Completing the square for Li₂H₂⁷⁺ as a fork

Nucleus 1 (charge 3) is at (0,0,0); nuclei 2,3 (charge 1) are at height z = 0.6, 0.5 from the z axis, at azimuths 0° and 180°; nucleus 4 (charge 3) is at (0,0,−1). They are held fixed. An electron in ℝ³, at distances r₁, …, r₄ from them, has H = −½Δ − 3/r₁ − 1/r₂ − 1/r₃ − 3/r₄ in atomic units. We bound its ground energy E from below by an inequality that holds point by point.

Bounds are rounded outwards (lower ones down, upper ones up), and the proved floor on W also leaves a small margin. Gaps, and the percentages of them closed, come from the printed numbers.

For any real vector field F, ‖∇ψ + Fψ‖² ≥ 0 shows that E is at least the infimum of W = V + ½div F − ½|F|², V being H's potential. With unit vectors uᵢ pointing away from the nuclei, div uᵢ = 2/rᵢ. So F = 3u₁ + u₂ + u₃ + 3u₄ cancels V exactly, but reaches |F| = 8 far away and proves only E ≥ −32.

The point group C₂v makes the sites within {2,3} equivalent. The distances are
site | to 1 | to 2 | to 3 | to 4
1 | 0 | 0.781 | 0.781 | 1
2 | 0.781 | 0 | 1 | 1.68
4 | 1 | 1.68 | 1.68 | 0

Keep those cusps but let F = Σ fᵢuᵢ weaken with tᵢ = rᵢ/(rᵢ + 1). Then V + ½div F = Σ [(fᵢ − Zᵢ)/rᵢ + ½uᵢ·∇fᵢ], Zᵢ being the charges. Tuning the coefficients, and then searching among round ones nearby, gives
f₁ = 3 + 1.5t₁ − t₁² + 2.5t₁(t₂+t₃) + 10t₁t₄,
f₂ = 1 − 4.5t₂ − 5.5t₂² + 4t₂t₁ + 0.5t₂t₃,
f₄ = 3 − 7t₄ − 11.5t₄² + 8.5t₄t₁ + t₄(t₂+t₃),
and the others by symmetry. Far away every t is 1, so Σ fᵢ = 18.5 + 2×(−4.5) + (−5) = 4.5 and W = −10.125. At some nearer points, in floating point, with W from the two rounded columns before it:
point | all tᵢ | all fᵢ | V + ½div F | ½F² | W
centroid | 0.05 0.43 0.43 0.51 | 3.41 −1.75 −1.75 −2.96 | −5.082 | 4.624 | −9.706
midway 1–2 | 0.28 0.28 0.45 0.57 | 5.45 −0.32 −1.54 −2.95 | −6.128 | 3.692 | −9.820
midway 2–3 | 0.38 0.33 0.33 0.62 | 6.35 −0.56 −0.56 −3.29 | −5.833 | 4.693 | −10.526
midway 1–4 | 0.33 0.55 0.55 0.33 | 5.41 −2.23 −2.23 0.70 | −8.160 | 0.214 | −8.374
midway 2–4 | 0.24 0.46 0.52 0.46 | 5.00 −1.63 −2.23 −1.20 | −6.639 | 3.739 | −10.378
At a nucleus W stays finite, but can depend on the direction of approach: −10.10 ± 0.67 at 1, −8.97 ± 1.72 at 2 and −8.93 ± 1.78 at 4. The lowest value that a search finds is −10.855, at the distances 0.30, 0.81, 0.81, 1.1 from the nuclei. Points prove nothing between them, so interval arithmetic covers space, up to symmetry, with about 200000 boxes, and proves W ≥ −10.87 in all of them and beyond. Hence E ≥ −10.87.

W is concave in the coefficients, so tuning them is a convex problem. The proved floors below come from unrounded coefficients, tuned with a penalty on their size and a margin far away to spare boxes; the last column is the optimum without those, on sample points and uncertified. If ten million boxes give no proof, the penalty is raised, and the table counts only the last try. Gaps are measured from the top of −10.219 ≤ E ≤ −10.198, which 15 Sturmian shells give in 5.8 s.
terms in fᵢ | coefficients | E ≥ | gap/(−E) | boxes | time | optimum
tᵢ | 3 | −17.5 | 72% | 2000 | 0.2 s | −17.4
up to tᵢ² | 6 | −12.8 | 26% | 20000 | 0.2 s | −12.7
up to tᵢ⁴ | 12 | −11.7 | 15% | 1000000 | 1.4 s | −11.6
up to tᵢ², tᵢtⱼ | 13 | −10.64 | 4.3% | 600000 | 2.1 s | −10.63
up to tᵢ³, tᵢtⱼ | 16 | −10.46 | 2.6% | 1000000 | 2.7 s | −10.45
up to tᵢ⁴, tᵢtⱼ, tᵢ²tⱼ, tᵢtⱼ² | 33 | −10.4 | 2.0% | 1000000 | 3.3 s | −10.29

From the optimum −12.7, two more powers of tᵢ close 44% of the gap, and the products tᵢtⱼ instead close 83%. Leaving out one product and its symmetric partners lowers the optimum −10.63 to −11.01 for t₁t₄ (1 apart), but widens the fourth row's optimal gap by under a fifth for t₁t₂ (0.781 apart), t₂t₃ (1 apart) or t₂t₄ (1.68 apart).